Two strictly correlated electrons in a triple dot

In the continuous plane, the density ρ is a sum of normalized Gaussians ∝ exp(−a|r − R|²) with centres R on the z axis: weight 0.8 with a = 1 at z = 0, weight 0.4 with a = 0.5 at z = 2.5 and weight 0.8 with a = 4 at z = 4.5. At distance d the two electrons repel with 1/d. V is the least mean repulsion of any plan, a joint distribution of their positions with density ρ.

Bounds on V are rounded outwards (lower ones down, upper ones up). Percentages come from the printed numbers.

Let s be the distance from the z axis. Each electron has ⟨z⟩ = 2.3, a variance of 4.51 in z, and ⟨s²⟩ = 0.450. The mean d² is at most 4(4.51 + 0.450), which would need a fixed centre of mass. As 1/d is falling and convex in d², V ≥ 0.2245, which misses by 7.4% of V (in percentages, the best upper bound below stands for V). Independent electrons would repel by 0.878 (uncertified).

Putting them on opposite sides of the axis keeps ρ and maximizes d² = (z − z′)² + (s + s′)², which leaves a transport problem in the half-plane of (z, s). On a mesh, a plan that pairs cells gives an upper bound. A bilinear Kantorovich potential with u(r) + u(r′) ≤ 1/d everywhere gives V ≥ ∫ρu. Both allow for the curvature of 1/d, at most 2/d³, inside the cells, and for the density beyond the mesh.
cells | V ≥ | V ≤ | gap/V | time
18×6 | 0.2266 | 0.2446 | 7.4% | 0.2 s
30×10 | 0.2391 | 0.2432 | 1.7% | 0.5 s
48×16 | 0.24144 | 0.24262 | 0.49% | 2 s
72×24 | 0.24196 | 0.24242 | 0.19% | 19 s
108×36 | 0.242135 | 0.242345 | 0.087% | 190 s

Moving the dots, with their shapes fixed (72×24 cells):
centres | V ≥ | V ≤
0, 0.625, 1.125 | 0.5524 | 0.5550
0, 1.25, 2.25 | 0.4008 | 0.4020
0, 3.75, 6.75 | 0.1733 | 0.1737

The rest is uncertified, from the finest mesh. For an electron at a given z, the table has the density per unit length, the mean number to its left, its partner's mean position and distance, u on and off the axis, and half the Hartree potential on the axis, which an independent partner would give. Only the potentials' slopes are comparable.
z | per length | number to the left | partner's z | distance | u, s = 0 | u, s = 0.5 | ½v_H
−1 | 0.17 | 0.06 | 3.4 | 4.5 | 0.027 | 0.025 | 0.59
−0.5 | 0.35 | 0.19 | 4.0 | 4.6 | 0.049 | 0.047 | 0.78
0 | 0.46 | 0.40 | 4.3 | 4.5 | 0.073 | 0.071 | 0.89
0.5 | 0.37 | 0.62 | 4.5 | 4.2 | 0.100 | 0.097 | 0.85
1 | 0.22 | 0.76 | 4.7 | 3.9 | 0.130 | 0.127 | 0.73
1.5 | 0.14 | 0.85 | 4.7 | 3.6 | 0.167 | 0.162 | 0.64
2 | 0.15 | 0.92 | 4.7 | 3.3 | 0.211 | 0.204 | 0.62
2.5 | 0.16 | 1.00 | 0.6 | 3.9 | 0.248 | 0.241 | 0.62
3 | 0.14 | 1.08 | −0.03 | 4.0 | 0.221 | 0.216 | 0.65
3.5 | 0.11 | 1.14 | −0.1 | 4.2 | 0.195 | 0.191 | 0.75
4 | 0.38 | 1.24 | −0.4 | 4.6 | 0.172 | 0.169 | 1.17
4.5 | 0.92 | 1.59 | 0.3 | 4.3 | 0.149 | 0.145 | 1.62
5 | 0.34 | 1.93 | 1.6 | 3.5 | 0.119 | 0.112 | 1.09

The plan has a correlation coefficient of −0.78 along the axis and −0.83 across it. Its mean d² is 17.695, against the limit of 19.8, and d has mean 4.1821 and spread 0.45. With 1.14 electrons below z = 3.5, both lie on one side of it with probability 0.14; the least possible is 0.14, and independence gives 0.51.